Positive operators on three qubits: is AB + BA ≥ 0?

X, Y, Z are Pauli matrices, and a string is a product of them. Show that A and B are nonnegative, and decide whether AB + BA ≥ 0, as it would be for numbers.
  (a) A = 9 + X₃ − 4Z₂X₃ + 3X₂Z₃; B = 9 − 3Z₂ − 2X₁X₃ − 4Y₁Y₃
  (b) A = 7 + 2X₃ − 4Z₂X₃ − 2X₂Z₃; B = 5 + Z₂ + X₁X₃ − 3Y₁Y₃
  (c) A = 9 + 3X₃ + 4Z₂X₃ − X₂Z₃; B = 8 − 3Z₂ − 3X₁X₃ + 2Y₁Y₃
  (d) A = 6 − 3X₃ − Z₂X₃ + X₂Z₃; B = 11 − 4Z₂ − 3X₁X₃ + 3Y₁Y₃

Bounds are rounded outwards (lower ones down, upper ones up).

(a) A sum Σ aP of mutually anticommuting strings squares to Σ a², so it is at least −√(Σ a²). Splitting the terms into such groups,
  X₃ + 3X₂Z₃ ≥ −√(1 + 9) = −√10
  −4Z₂X₃ ≥ −4
and A ≥ 5 − √10 ≥ 1.83. Likewise
  −3Z₂ − 2X₁X₃ − 4Y₁Y₃ ≥ −9 (term by term)
and B ≥ 0. If A and B commuted, that would settle it. But AB − BA = −8iY₁Z₃ + 32iY₁Z₂Z₃ + 18iY₂Z₃ − 12iX₁X₂Y₃ + 24iY₁X₂X₃.

Anticommuting pairs drop out of the symmetric product: AB + BA = 162 − 78Z₂X₃ − 4X₁ + 42X₃ + 16X₁Z₂ + 54X₂Z₃ − 54Z₂ − 36X₁X₃ − 72Y₁Y₃. The question is whether M = AB + BA = 162 + 2H is nonnegative, where H = −39Z₂X₃ − 2X₁ + 21X₃ + 8X₁Z₂ + 27X₂Z₃ − 27Z₂ − 18X₁X₃ − 36Y₁Y₃.

Take the state (unnormalized, with Z = 1 on ↑):
  |↑↑↑⟩ + 4|↑↑↓⟩ − |↑↓↑⟩ + |↑↓↓⟩ + 4|↓↑↑⟩ + |↓↑↓⟩ − |↓↓↑⟩ + |↓↓↓⟩ on sites 1, 2 and 3, with ⟨X₁⟩ = ⟨Z₂X₃⟩ = 10/19, ⟨Z₂⟩ = ⟨X₁X₃⟩ = ⟨Y₁Y₃⟩ = 15/19, ⟨X₃⟩ = ⟨X₁Z₂⟩ = 6/19, ⟨X₂Z₃⟩ = −10/19
This gives ⟨H⟩ = −39·(10/19) − 2·(10/19) + 21·(6/19) + 8·(6/19) + 27·(−10/19) − 27·(15/19) − 18·(15/19) − 36·(15/19) = −1721/19 ≤ −90.5789. Then ⟨M⟩ = 162 + 2·(−1721/19) = −364/19 ≤ −19.1578, so the inequality is false. M's least eigenvalue (uncertified) is about −19.248.

(b) Grouping the terms,
  2X₃ − 2X₂Z₃ ≥ −√(4 + 4) = −2√2
  −4Z₂X₃ ≥ −4
and A ≥ 3 − 2√2 ≥ 0.17. Likewise
  Z₂ + X₁X₃ − 3Y₁Y₃ ≥ −5 (term by term)
and B ≥ 0. But AB − BA = −12iY₁Z₃ + 24iY₁Z₂Z₃ + 4iY₂Z₃ − 4iX₁X₂Y₃ − 12iY₁X₂X₃.

Now AB + BA = 70 − 36Z₂X₃ + 4X₁ + 12X₃ − 8X₁Z₂ − 20X₂Z₃ + 14Z₂ + 14X₁X₃ − 42Y₁Y₃. The question is whether M = AB + BA = 70 + 2H is nonnegative, where H = −18Z₂X₃ + 2X₁ + 6X₃ − 4X₁Z₂ − 10X₂Z₃ + 7Z₂ + 7X₁X₃ − 21Y₁Y₃.

Take the state:
  |↑↑↑⟩ + |↑↑↓⟩ + 5|↑↓↑⟩ − 2|↑↓↓⟩ + |↓↑↑⟩ + |↓↑↓⟩ + 2|↓↓↑⟩ − 5|↓↓↓⟩ on sites 1, 2 and 3, with ⟨X₁⟩ = ⟨Z₂X₃⟩ = 22/31, ⟨Z₂⟩ = ⟨X₁X₃⟩ = −27/31, ⟨X₃⟩ = ⟨X₁Z₂⟩ = −18/31, ⟨Y₁Y₃⟩ = 21/31, ⟨X₂Z₃⟩ = 14/31
This gives ⟨H⟩ = −18·(22/31) + 2·(22/31) + 6·(−18/31) − 4·(−18/31) − 10·(14/31) + 7·(−27/31) + 7·(−27/31) − 21·(21/31) = −1347/31 ≤ −43.4516. Then ⟨M⟩ = 70 + 2·(−1347/31) = −524/31 ≤ −16.9032, so the inequality is false. M's least eigenvalue is about −17.138.

(c) Grouping the terms,
  3X₃ − X₂Z₃ ≥ −√(9 + 1) = −√10
  4Z₂X₃ ≥ −4
and A ≥ 5 − √10 ≥ 1.83. Likewise
  −3Z₂ − 3X₁X₃ + 2Y₁Y₃ ≥ −8 (term by term)
and B ≥ 0. But AB − BA = 12iY₁Z₃ + 16iY₁Z₂Z₃ − 6iY₂Z₃ + 6iX₁X₂Y₃ + 4iY₁X₂X₃.

Now AB + BA = 144 + 46Z₂X₃ − 18X₁ + 24X₃ − 24X₁Z₂ − 16X₂Z₃ − 54Z₂ − 54X₁X₃ + 36Y₁Y₃. The question is whether M = AB + BA = 144 + 2H is nonnegative, where H = 23Z₂X₃ − 9X₁ + 12X₃ − 12X₁Z₂ − 8X₂Z₃ − 27Z₂ − 27X₁X₃ + 18Y₁Y₃.

Take the state:
  3|↑↑↑⟩ − |↑↑↓⟩ − |↓↑↑⟩ + 3|↓↑↓⟩ on sites 1, 2 and 3, with ⟨X₁⟩ = ⟨X₃⟩ = ⟨X₁Z₂⟩ = ⟨Z₂X₃⟩ = −3/5, ⟨Z₂⟩ = ⟨X₁X₃⟩ = 1, ⟨Y₁Y₃⟩ = −4/5, ⟨X₂Z₃⟩ = 0
This gives ⟨H⟩ = 23·(−3/5) − 9·(−3/5) + 12·(−3/5) − 12·(−3/5) − 27 − 27 + 18·(−4/5) = −384/5 = −76.8. Then ⟨M⟩ = 144 + 2·(−76.8) = −9.6, so the inequality is false. M's least eigenvalue is about −10.570.

(d) Grouping the terms,
  −3X₃ + X₂Z₃ ≥ −√(9 + 1) = −√10
  −Z₂X₃ ≥ −1
and A ≥ 5 − √10 ≥ 1.83. Likewise
  −4Z₂ − 3X₁X₃ + 3Y₁Y₃ ≥ −10 (term by term)
and B ≥ 1. But AB − BA = −18iY₁Z₃ − 6iY₁Z₂Z₃ + 8iY₂Z₃ − 6iX₁X₂Y₃ − 6iY₁X₂X₃.

Now AB + BA = 132 + 2Z₂X₃ + 18X₁ − 58X₃ + 6X₁Z₂ + 22X₂Z₃ − 48Z₂ − 36X₁X₃ + 36Y₁Y₃. The question is whether M = AB + BA = 132 + 2H is nonnegative, where H = Z₂X₃ + 9X₁ − 29X₃ + 3X₁Z₂ + 11X₂Z₃ − 24Z₂ − 18X₁X₃ + 18Y₁Y₃.

Take the state:
  7|↑↑↑⟩ + 3|↑↑↓⟩ − |↑↓↑⟩ + 3|↓↑↑⟩ + 7|↓↑↓⟩ + |↓↓↓⟩ on sites 1, 2 and 3, with ⟨X₁⟩ = ⟨X₃⟩ = ⟨X₁Z₂⟩ = ⟨Z₂X₃⟩ = 42/59, ⟨Z₂⟩ = ⟨X₁X₃⟩ = 57/59, ⟨Y₁Y₃⟩ = −39/59, ⟨X₂Z₃⟩ = −14/59
This gives ⟨H⟩ = 42/59 + 9·(42/59) − 29·(42/59) + 3·(42/59) + 11·(−14/59) − 24·(57/59) − 18·(57/59) + 18·(−39/59) = −3922/59 ≤ −66.4745. Then ⟨M⟩ = 132 + 2·(−3922/59) = −56/59 ≤ −0.9491, so the inequality is false. M's least eigenvalue is about −1.858.